Two-electron density-matrix bounds for dihydroxyacetylene (HOCCOH) with C1–O1 at 2.2 Å, (8e, 8o)

The model geometry is C2, with these bond lengths in Å: C1–O1, C2–O2 1.31; C1–C2 1.19; O1–H1, O2–H2 0.97. Angles: O1–C1–C2 180°, C1–C2–O2 180°, H1–O1–C1 111°. Dihedral: H1–O1–O2–H2 105°. From there C1–O1 is set to 2.2 Å, the pieces moving rigidly. H is the Coulomb Hamiltonian of 8 electrons in the 8 natural orbitals of a singlet CASSCF/def2-SVP solution, with 11 inner orbitals kept full. This finite model is defined by its integrals in double precision, and its lower bounds say nothing about the continuum.

Orbitals (main atomic weights):
1: σ(O2–H2); O2 2p 61%, H2 1s 28%
2: π(C1–C2); C1 2p 55%, C2 2p 42%
3: π(C1–C2); C1 2p 51%, C2 2p 46%
4: σ(C1–O1); O1 2p 53%, C1 2p 27%
5: σ*(C1–O1); O1 2p 47%, C1 2p 29%
6: π*(C1–C2); C1 2p 49%, C2 2p 48%
7: π*(C1–C2); C2 2p 50%, C1 2p 45%
8: σ*(O2–H2); H2 1s 60%, O2 2p 21%

The determinant Φ with occupations |22220000⟩ lies at −226.1139 hartree. E is H's lowest singlet eigenvalue, in millihartree (mEh) from there, and −E will be called the correlation energy. How closely does each positivity condition bound E, and what does it forbid?

Energy bounds are rounded outwards (lower ones down, upper ones up). The gaps and percentages that follow come from the printed numbers, and are rounded down where marked ≥.

⟨H⟩ is linear in the one- and two-electron density matrices (the moments), so its minimum under conditions that every state obeys is a lower bound, here certified in interval arithmetic. The minimizing moments are called the optimum. With annihilators a, occupations n = a†a and their total N, ⟨B†B⟩ ≥ 0 for any linear combination B of monomials aa (D), a†a† (Q) or a†a (G). For aaa (T1) or a†aa (T2), the three-electron terms cancel in ⟨B†B + BB†⟩ ≥ 0. The moments are spin-invariant, and obey the sum rules ⟨X(N − 8)⟩ = ⟨XS_z⟩ = 0 for X = 1 or a†a. So the 8 electrons form 10 singlet and 18 triplet pairs, as do the 8 holes. The 1,108 distinct moments fill blocks of these sizes.
operators | size
D, Q, spin 0 | 36
D, Q, spin 1 | 28
G, spin 0 | 64
G, spin 1 | 64
T1, spin 1/2 | 168
T1, spin 3/2 | 56
T2, spin 1/2 | 512
T2, spin 3/2 | 224

H couples Φ by V = 223 mEh to a function with occupations |22202000⟩ that lies Δ = 395 above it, so those two alone reach about Δ/2 − √(V² + Δ²/4) = −100. Full CI (1,764 singlet functions) gives a state Ψ with the leading weights |22220000⟩ 0.764, |22202000⟩ 0.153, |21120110⟩ 0.016, |22020200⟩ 0.013, |20220020⟩ 0.012, |21211010⟩ 0.0099 and occupations 1.981, 1.935, 1.933, 1.652, 0.349, 0.067, 0.065, 0.019. Ψ proves E ≤ −199.531 and is numerically exact, so a lower bound's gap to that is its own slack. Among cheaper upper bounds, CISD (153 functions) gives −176, CISDT (569 functions) gives −176 and CISDTQ (1,195 functions) gives −198.56.

In the ladder, Pauli caps each spin orbital at one electron. An eigenvalue is the least value of a condition's mean square over B with coefficients of norm 1, and the last column has those below −10⁻⁵ of the next two conditions, at each optimum.
conditions | E ≥ | gap | gap over −E | seconds | eigenvalues
D | −5202 | 5002.469 | 2507% | 0.5 | Q −3.0, G −12
D+Pauli | −3125 | 2925.469 | 1466% | 0.5 | Q −1.0, G −6.0
DQ | −1342 | 1142.469 | 573% | 0.6 | G −2.9, T1 −0.50
DG | −221.8 | 22.269 | 11% | 0.8 | Q −0.099, T1 −0.10
DQG | −213.09 | 13.559 | 6.8% | 0.9 | T1 −0.015, T2 −0.025
DQG+T1 | −203.04 | 3.509 | 1.8% | 1.7 | T2 −0.0058
DQG+T2 | −200.396 | 0.865 | 0.43% | 19 | T1 −0.00001
DQG+T1+T2 | −200.394 | 0.863 | 0.43% | 22 | –

D alone lets orbital 1 [σ(O2–H2)] hold 3.92 electrons, and Pauli closes 42% of the D gap.

The D+Pauli optimum violates Q, for example on orbital 4 [σ(C1–O1)]. For B = a†₄↑a†₄↓, B†B = (1−n₄↑)(1−n₄↓) = 1 − n₄↑ − n₄↓ + n₄↑n₄↓ has the mean 0.164 in Ψ, but −0.998 in that optimum. In all, Q closes 61% of the D+Pauli gap. Imposing this inequality alone gives E ≥ −2839, or 16% of the gain from Q.

The DQ optimum violates G, for example on orbitals 3 [π(C1–C2)], 6 [π*(C1–C2)] and 8 [σ*(O2–H2)]. Take B₁ = a†₆↑a₈↓ and B₂ = a†₃↑a₈↓.
rounded mean of | Ψ | DQ
B₁†B₁ = (1−n₆↑)n₈↓ = n₈↓ − n₆↑n₈↓ | 0.009 | 0.103
B₂†B₂ = (1−n₃↑)n₈↓ = n₈↓ − n₃↑n₈↓ | 0.001 | −0.014
B₁†B₂ = −n₈↓a†₃↑a₆↑ | 0.000 | −0.447
The last column's −0.014 for B₂ is already impossible, and the cross term makes it worse. For B = B₁ + B₂, ⟨B†B⟩ = 0.103 − 0.014 − 2×0.447 = −0.805, against 0.010 in Ψ. In all, G closes 99% of the DQ gap. Imposing this 2×2 block alone gains next to nothing. All of G on these 3 orbitals gives E ≥ −1333, or 0.8% of the gain from G.

The DG optimum violates Q, for example on orbitals 2, 3 [π(C1–C2)]. Take B₁ = a†₃↑a†₃↓ and B₂ = a†₂↑a†₂↓.
rounded mean of | Ψ | DG
B₁†B₁ = (1−n₃↑)(1−n₃↓) = 1 − n₃↑ − n₃↓ + n₃↑n₃↓ | 0.018 | 0.007
B₂†B₂ = (1−n₂↑)(1−n₂↓) = 1 − n₂↑ − n₂↓ + n₂↑n₂↓ | 0.017 | 0.006
B₁†B₂ = a₃↓a₃↑a†₂↑a†₂↓ = a†₂↑a†₂↓a₃↓a₃↑ | 0.004 | −0.039
In the last column the cross term's size exceeds the Cauchy–Schwarz limit √(0.007×0.006) = 0.006. For B = B₁ + B₂, ⟨B†B⟩ = 0.007 + 0.006 − 2×0.039 = −0.065, against 0.043 in Ψ. In all, Q closes 39% of the DG gap. Imposing this 2×2 block alone gives E ≥ −221.0, or 9.2% of the gain from Q. All of Q on these 2 orbitals gives E ≥ −220.7, or 13% of that gain.

The DQG optimum violates T1, for example on orbitals 3 [π(C1–C2)], 4 [σ(C1–O1)], 5 [σ*(C1–O1)] and 6 [π*(C1–C2)]. Take B₁ = a₅↓a₅↑a₃↑ and B₂ = a₆↓a₅↑a₄↑ (braces are anticommutators).
rounded mean of | Ψ | DQG
{B₁†, B₁} = n₃↑n₅↑n₅↓ + (1−n₃↑)(1−n₅↑)(1−n₅↓) = 1 − n₃↑ − n₅↑ − n₅↓ + n₃↑n₅↑ + n₃↑n₅↓ + n₅↑n₅↓ | 0.182 | 0.180
{B₂†, B₂} = n₄↑n₅↑n₆↓ + (1−n₄↑)(1−n₅↑)(1−n₆↓) | 0.010 | 0.002
{B₁†, B₂} = [n₅↑ + (1−n₅↑)]a†₃↑a†₅↓a₆↓a₄↑ = a†₃↑a†₅↓a₆↓a₄↑ | 0.031 | 0.042
In the last column the cross term's size exceeds the Cauchy–Schwarz limit √(0.180×0.002) = 0.019. For B = B₁ − 3B₂, ⟨B†B + BB†⟩ = 0.180 + 9×0.002 − 6×0.042 = −0.054, against 0.086 in Ψ. In all, T1 closes 74% of the DQG gap. Imposing this 2×2 block alone gives E ≥ −212.53, or 5.6% of the gain from T1. All of T1 on these 4 orbitals gives E ≥ −210.08, or 30% of that gain.

The DQG optimum violates T2, for example on orbitals 3 [π(C1–C2)], 4 [σ(C1–O1)], 5 [σ*(C1–O1)] and 6 [π*(C1–C2)]. Take B₁ = a†₄↓a₅↓a₃↑ and B₂ = a†₄↓a₆↓a₄↑.
rounded mean of | Ψ | DQG
{B₁†, B₁} = n₃↑(1−n₄↓)n₅↓ + (1−n₃↑)n₄↓(1−n₅↓) = n₄↓ − n₃↑n₄↓ + n₃↑n₅↓ − n₄↓n₅↓ | 0.184 | 0.186
{B₂†, B₂} = n₄↑(1−n₄↓)n₆↓ + (1−n₄↑)n₄↓(1−n₆↓) | 0.012 | 0.003
{B₁†, B₂} = [(1−n₄↓) + n₄↓]a†₃↑a†₅↓a₆↓a₄↑ = a†₃↑a†₅↓a₆↓a₄↑ | 0.031 | 0.042
In the last column the cross term's size exceeds the Cauchy–Schwarz limit √(0.186×0.003) = 0.024. For B = B₁ − 3B₂, ⟨B†B + BB†⟩ = 0.186 + 9×0.003 − 6×0.042 = −0.039, against 0.106 in Ψ. In all, T2 closes 94% of the DQG gap. Imposing this 2×2 block alone gives E ≥ −212.80, or 2.3% of the gain from T2. All of T2 on these 4 orbitals gives E ≥ −210.43, or 21% of that gain.

The DQG+T1 optimum violates T2, for example on orbitals 2, 3 [π(C1–C2)], 4 [σ(C1–O1)], 5 [σ*(C1–O1)] and 6 [π*(C1–C2)]. Take B₁ = a†₅↓a₆↑a₄↑, B₂ = a†₂↓a₃↑a₂↑, B₃ = a†₆↓a₆↑a₃↑ and B₄ = a†₄↓a₄↑a₃↑, with {B₁†, B₂} = 0.
rounded mean of | Ψ | DQG+T1
{B₁†, B₁} = n₄↑(1−n₅↓)n₆↑ + (1−n₄↑)n₅↓(1−n₆↑) = n₅↓ − n₄↑n₅↓ + n₄↑n₆↑ − n₅↓n₆↑ | 0.18499 | 0.19254
{B₂†, B₂} = n₂↑(1−n₂↓)n₃↑ + (1−n₂↑)n₂↓(1−n₃↑) | 0.01049 | 0.01114
{B₃†, B₃} = n₃↑n₆↑(1−n₆↓) + (1−n₃↑)(1−n₆↑)n₆↓ | 0.00811 | 0.00771
{B₄†, B₄} = n₃↑n₄↑(1−n₄↓) + (1−n₃↑)(1−n₄↑)n₄↓ | 0.00572 | 0.00603
{B₁†, B₃} = −[n₆↑ + (1−n₆↑)]a†₄↑a†₆↓a₅↓a₃↑ = −a†₄↑a†₆↓a₅↓a₃↑ | −0.03055 | −0.03227
{B₁†, B₄} = −[n₄↑ + (1−n₄↑)]a†₄↓a†₆↑a₅↓a₃↑ = −a†₄↓a†₆↑a₅↓a₃↑ | 0.00749 | 0.00624
{B₂†, B₃} = −[n₃↑ + (1−n₃↑)]a†₂↑a†₆↓a₆↑a₂↓ = −a†₂↑a†₆↓a₆↑a₂↓ | −0.00299 | −0.00450
{B₂†, B₄} = −[n₃↑ + (1−n₃↑)]a†₂↑a†₄↓a₄↑a₂↓ = −a†₂↑a†₄↓a₄↑a₂↓ | 0.00466 | 0.00585
{B₃†, B₄} = [n₃↑ + (1−n₃↑)]a†₄↓a†₆↑a₆↓a₄↑ = a†₄↓a†₆↑a₆↓a₄↑ | −0.00181 | −0.00139
For B = B₁ + 3B₂ + 5B₃ − 3B₄, the last column gives ⟨B†B + BB†⟩ = 0.19254 + 9×0.01114 + 25×0.00771 + 9×0.00603 − 10×0.03227 − 6×0.00624 − 30×0.00450 − 18×0.00585 + 30×0.00139 = −0.01892, against 0.06391 in Ψ. In all, T2 closes 75% of the DQG+T1 gap. Imposing this 4×4 block alone gains next to nothing. All of T2 on these 5 orbitals gives E ≥ −203.02, or 0.8% of the gain from T2.

The optima's moments, here and above, are uncertified. In this selection, n with no arrow counts both spins, and S is an orbital's spin.
rounded mean of | Ψ | DQG+T1+T2 | DQG+T1 | DQG | DQ
n₁ | 1.981 | 1.981 | 1.981 | 1.980 | 1.007
n₂ | 1.935 | 1.933 | 1.927 | 1.910 | 1.284
n₃ | 1.933 | 1.931 | 1.925 | 1.908 | 1.280
n₄ | 1.652 | 1.651 | 1.654 | 1.649 | 1.000
n₅ | 0.349 | 0.349 | 0.354 | 0.380 | 1.000
n₆ | 0.067 | 0.069 | 0.071 | 0.078 | 0.718
n₇ | 0.065 | 0.067 | 0.069 | 0.076 | 0.716
n₈ | 0.019 | 0.019 | 0.020 | 0.020 | 0.994
a†₅↑a†₅↓a₄↓a₄↑ | −0.365 | −0.365 | −0.362 | −0.367 | 0.000
a†₆↑a†₆↓a₃↓a₃↑ | −0.129 | −0.130 | −0.134 | −0.143 | −0.179
a†₇↑a†₇↓a₂↓a₂↑ | −0.125 | −0.126 | −0.130 | −0.141 | −0.177
S₂·S₇ | −0.010 | −0.011 | −0.012 | −0.012 | −0.001
S₃·S₆ | −0.010 | −0.010 | −0.012 | −0.012 | 0.011

So −200.394 ≤ E ≤ −199.531. CISD provably holds at least 176/213.09 ≥ 82.5% of the correlation energy by DQG, and 176/200.394 ≥ 87.8% by DQG+T1+T2.